A Schur complement for two electrons on a star with four arms

The bonds ⟨ij⟩ are 1–2, 1–3, 1–4, 1–5. An up and a down electron hop with amplitude −t, and have energy U on the same site and V on bonded sites. Enclose the lowest eigenvalue E₀ for
  (a) t = 1; U = 6; V = 2
  (b) t = 1; U = 4; V = −4
  (c) t = 1; U = 3; V = −4
  (d) t = 1; U = 12; V = 2

Bounds, including intermediate ones, are rounded outwards (lower ones down, upper ones up). Percentages come from the rounded numbers as printed.

(a) Let ψ depend on the particles' sites, in the order named. No off-diagonal element is positive, so by Perron–Frobenius some ground state is nonnegative and has every symmetry. Up to the site permutations (2 3 4 5) and (2 3), and exchanging the electrons, the amplitudes (with their weights) are ψ₁ on [1,1] (1), ψ₂ on [1,2] (8), ψ₃ on [2,2] (4), ψ₄ on [2,3] (12). The weight w counts the configurations that share an amplitude. H is symmetric for the squared norm Σ wψ², and ⟨H⟩ = Σ wψ(Hψ)/Σ wψ². On the amplitudes, H acts as
  (Hψ)₁ = 6ψ₁ − 8ψ₂
  (Hψ)₂ = −ψ₁ + 2ψ₂ − ψ₃ − 3ψ₄
  (Hψ)₃ = −2ψ₂ + 6ψ₃
  (Hψ)₄ = −2ψ₂

Single out ψ₄, which has the lowest diagonal entry. Call its index a, and write Hₐₖ for the coefficient of ψₖ in (Hψ)ₐ. The block Q of the other amplitudes has no positive off-diagonal element. So for any positive vector u, it exceeds the diagonal matrix of the ratios dₖ = (Qu)ₖ/uₖ by a sum of squares. Eliminating those amplitudes then proves H ≥ E, if E is below every dₖ and Σₖ HₐₖHₖₐ/(dₖ − E) ≤ Hₐₐ − E. With u = (1, …, 1) the ratios are −2, 0, 4, and E = −2.45 passes:
  6/(0 + 2.45) ≤ 2.4490 ≤ 2.45.

With u = (4, 4, 1) the ratios are −2, 3/4, −2, and E = −2.11 passes:
  6/(3/4 + 2.11) ≤ 2.0980 ≤ 2.11.

For an upper bound, ψ = (12, 12, 3, 11) has Hψ = (−24, −24, −6, −24) and ⟨H⟩ = (−288 − 2304 − 72 − 3168)/(144 + 1152 + 36 + 1452) = −243/116 ≤ −2.0948. Second-order perturbation theory, Hₐₐ − Σₖ HₐₖHₖₐ/(Hₖₖ − Hₐₐ), gives −3, provably too low.

Hence −2.11 ≤ E₀ ≤ −2.0948, a gap of 0.73% of the trial energy's depth below the best unsymmetrized configuration (at 0). Numerically (uncertified) E₀ ≈ −2.0967, so the lower bound has 88% of the slack.

(b) Now
  (Hψ)₁ = 4ψ₁ − 8ψ₂
  (Hψ)₂ = −ψ₁ − 4ψ₂ − ψ₃ − 3ψ₄
  (Hψ)₃ = −2ψ₂ + 4ψ₃
  (Hψ)₄ = −2ψ₂

Single out ψ₂. With u = (1, …, 1) the ratios are 4, 4, 0, and E = −6.01 passes:
  8/(4 + 6.01) + 2/(4 + 6.01) + 6/(0 + 6.01) ≤ 1.9974 ≤ −4 + 6.01 = 2.01.

For an upper bound, ψ = (12, 15, 3, 5) has Hψ = (−72, −90, −18, −30) and ⟨H⟩ = (−864 − 10800 − 216 − 1800)/(144 + 1800 + 36 + 300) = −6. Second-order perturbation theory gives −4 − 1 − 1/4 − 3/2 = −6.75, provably too low.

Hence −6.01 ≤ E₀ ≤ −6, a gap of 0.50% of the trial energy's depth below the best unsymmetrized configuration (at −4). Numerically E₀ ≈ −6.0000, so the lower bound has all of the slack.

(c) Now
  (Hψ)₁ = 3ψ₁ − 8ψ₂
  (Hψ)₂ = −ψ₁ − 4ψ₂ − ψ₃ − 3ψ₄
  (Hψ)₃ = −2ψ₂ + 3ψ₃
  (Hψ)₄ = −2ψ₂

Single out ψ₂. With u = (1, …, 1) the ratios are 3, 3, 0, and E = −6.09 passes:
  8/(3 + 6.09) + 2/(3 + 6.09) + 6/(0 + 6.09) ≤ 2.0854 ≤ −4 + 6.09 = 2.09.

For an upper bound, ψ = (8, 9, 2, 3) has Hψ = (−48, −55, −12, −18) and ⟨H⟩ = (−384 − 3960 − 96 − 648)/(64 + 648 + 16 + 108) = −1272/209 ≤ −6.0861. Second-order perturbation theory gives −4 − 8/7 − 2/7 − 3/2 ≈ −6.929, provably too low.

Hence −6.09 ≤ E₀ ≤ −6.0861, a gap of 0.19% of the trial energy's depth below the best unsymmetrized configuration (at −4). Numerically E₀ ≈ −6.08636, so the lower bound has 93% of the slack.

(d) Now
  (Hψ)₁ = 12ψ₁ − 8ψ₂
  (Hψ)₂ = −ψ₁ + 2ψ₂ − ψ₃ − 3ψ₄
  (Hψ)₃ = −2ψ₂ + 12ψ₃
  (Hψ)₄ = −2ψ₂

Single out ψ₄. With u = (1, …, 1) the ratios are 4, 0, 10, and E = −2.5 passes:
  6/(0 + 2.5) ≤ 2.4000 ≤ 2.5.

With u = (2, 3, 1) the ratios are 0, 1, 6, and E = −2 passes:
  6/(1 + 2) ≤ 2.0000 ≤ 2.

For an upper bound, ψ = (7, 12, 2, 13) has Hψ = (−12, −24, 0, −24) and ⟨H⟩ = (−84 − 2304 − 3744)/(49 + 1152 + 16 + 2028) = −6132/3245 ≤ −1.8896. Second-order perturbation theory gives −3, provably too low.

Hence −2 ≤ E₀ ≤ −1.8896, a gap of 5.8% of the trial energy's depth below the best unsymmetrized configuration (at 0). Numerically E₀ ≈ −1.8917, so the lower bound has 98% of the slack.